Thermal magnetization of the spin-½ XY antiferromagnet in a field on the chain of linked squares at T = 4

The infinite chain of linked squares has sites A, B, C and D in each cell (x). With a bare letter meaning cell 0, the bonds of type 1 are the translates of A–B, A–C, B–D and C–D; those of type 2 are the translates of A–D(−1). Each site has Pauli matrices X, Y, Z, and H is the sum of XᵢXⱼ + YᵢYⱼ over bonds of type 1, (1/2) XᵢXⱼ + (1/2) YᵢYⱼ over bonds of type 2 and −2 Zᵢ over sites. Bound ⟨Z₁⟩, where spin 1 is on A, in any equilibrium state at temperature T = 4 that has all of H's symmetries.

Bounds are rounded outwards (lower ones down, upper ones up), unless marked "about". Gaps come from the printed numbers.

In equilibrium no local operator a can lower the free energy, which gives the energy–entropy balance ⟨a†[H,a]⟩/T ≥ ⟨a†a⟩ ln(⟨a†a⟩/⟨aa†⟩). The right side is convex, and so at least its tangent (1 + t)⟨a†a⟩ − c⟨aa†⟩ whenever c ≥ eᵗ.

Number the nearby sites 2 = B, 3 = C, 4 = D(−1), 5 = D. Then [H, X₁] = −2iZ₁Y₂ − 2iZ₁Y₃ − iZ₁Y₄ − 4iY₁ and [H, Z₁] = −2iY₁X₂ + 2iX₁Y₂ − 2iY₁X₃ + 2iX₁Y₃ − iY₁X₄ + iX₁Y₄, and so on. Symmetry, with complex conjugation, reduces the averages needed below to m₁ = ⟨Z₁⟩, m₂ = ⟨X₁X₂⟩, m₃ = ⟨X₁X₄⟩, m₄ = ⟨Z₁Z₂⟩, m₅ = ⟨X₁X₅⟩, m₆ = ⟨X₂X₃⟩ and m₇ = ⟨X₂X₄⟩. Each inequality is scaled to whole numbers.

For a lower bound:
a = X₁ + iY₁ has ⟨a†a⟩ = 2 − 2m₁, ⟨aa†⟩ = 2 + 2m₁ and ⟨a†[H,a]⟩ = −8 + 8m₁ − 8m₂ − 2m₃, and with t = −1/8, c = 23/26 gives −103 + 287m₁ − 104m₂ − 26m₃ ≥ 0.
a = X₂ − X₁Z₂ − iY₁ + iZ₁Y₂ has ⟨a†a⟩ = 4 − 4m₄, ⟨aa†⟩ = 4 + 4m₄ and ⟨a†[H,a]⟩ = −4m₃, and with t = 1/4, c = 9/7 gives 1 − 7m₃ + 71m₄ ≥ 0.
a = Z₂ − iX₁Y₂ + iY₁X₂ − Z₁ has ⟨a†a⟩ = 4 − 8m₂ − 4m₄, ⟨aa†⟩ = 4 + 8m₂ − 4m₄ and ⟨a†[H,a]⟩ = 16 − 48m₂ − 4m₃ − 16m₄ + 8m₅ + 8m₆ + 4m₇, and with t = 2, c = 15/2 gives 22 + 72m₂ − m₃ − 22m₄ + 2m₅ + 2m₆ + m₇ ≥ 0.
Added with weights 7, 3, 10, these make −498 + 2009m₁ − 8m₂ − 213m₃ − 7m₄ + 20m₅ + 20m₆ + 10m₇ ≥ 0. As no m exceeds 1 in size, m₁ ≥ 220/2009, about 0.110.

For an upper bound:
a = X₁ − iY₁ has ⟨a†a⟩ = 2 + 2m₁, ⟨aa†⟩ = 2 − 2m₁ and ⟨a†[H,a]⟩ = 8 + 8m₁ − 8m₂ − 2m₃, and with t = 3/2, c = 9/2 gives 12 − 24m₁ − 4m₂ − m₃ ≥ 0.
a = Z₂ − iX₁Y₂ + iY₁X₂ − Z₁ has ⟨a†a⟩ = 4 − 8m₂ − 4m₄, ⟨aa†⟩ = 4 + 8m₂ − 4m₄ and ⟨a†[H,a]⟩ = 16 − 48m₂ − 4m₃ − 16m₄ + 8m₅ + 8m₆ + 4m₇, and with t = 3/2, c = 9/2 gives 12 + 44m₂ − m₃ − 12m₄ + 2m₅ + 2m₆ + m₇ ≥ 0.
Added with weights 11, 1, these make 144 − 264m₁ − 12m₃ − 12m₄ + 2m₅ + 2m₆ + m₇ ≥ 0. As no m exceeds 1 in size, m₁ ≤ 173/264, about 0.655.

Imposing this for every a on k connected sites, at 12 equally spaced t up to ±1.375, with stationarity and positive density matrices on k + 1 sites, is a semidefinite program. Gaps are relative to a 14-site cluster's uncertified 0.41.
k | shapes of k sites | unknown averages | m₁ ≥ | m₁ ≤ | gap | time
1 | 2 | 6 | −0.073 | 0.610 | 167% | 0.3 s
2 | 2 | 22 | 0.273 | 0.518 | 60% | 0.3 s
3 | 3 | 91 | 0.342 | 0.479 | 33% | 3 s

At k = 3, the range is [−1.000, 1.000] without the balance inequalities, [0.342, 0.731] with only the negative t, [0.268, 0.479] with only the positive t, and [0.335, 0.489] with four t up to ±1.125. Leaving out stationarity gives [0.325, 0.496]. At other temperatures, with the t spaced to suit, it is [0.117, 0.130] at T = 16, [0.213, 0.260] at T = 8, [0.427, 0.707] at T = 2 and [0.433, 0.854] at T = 1.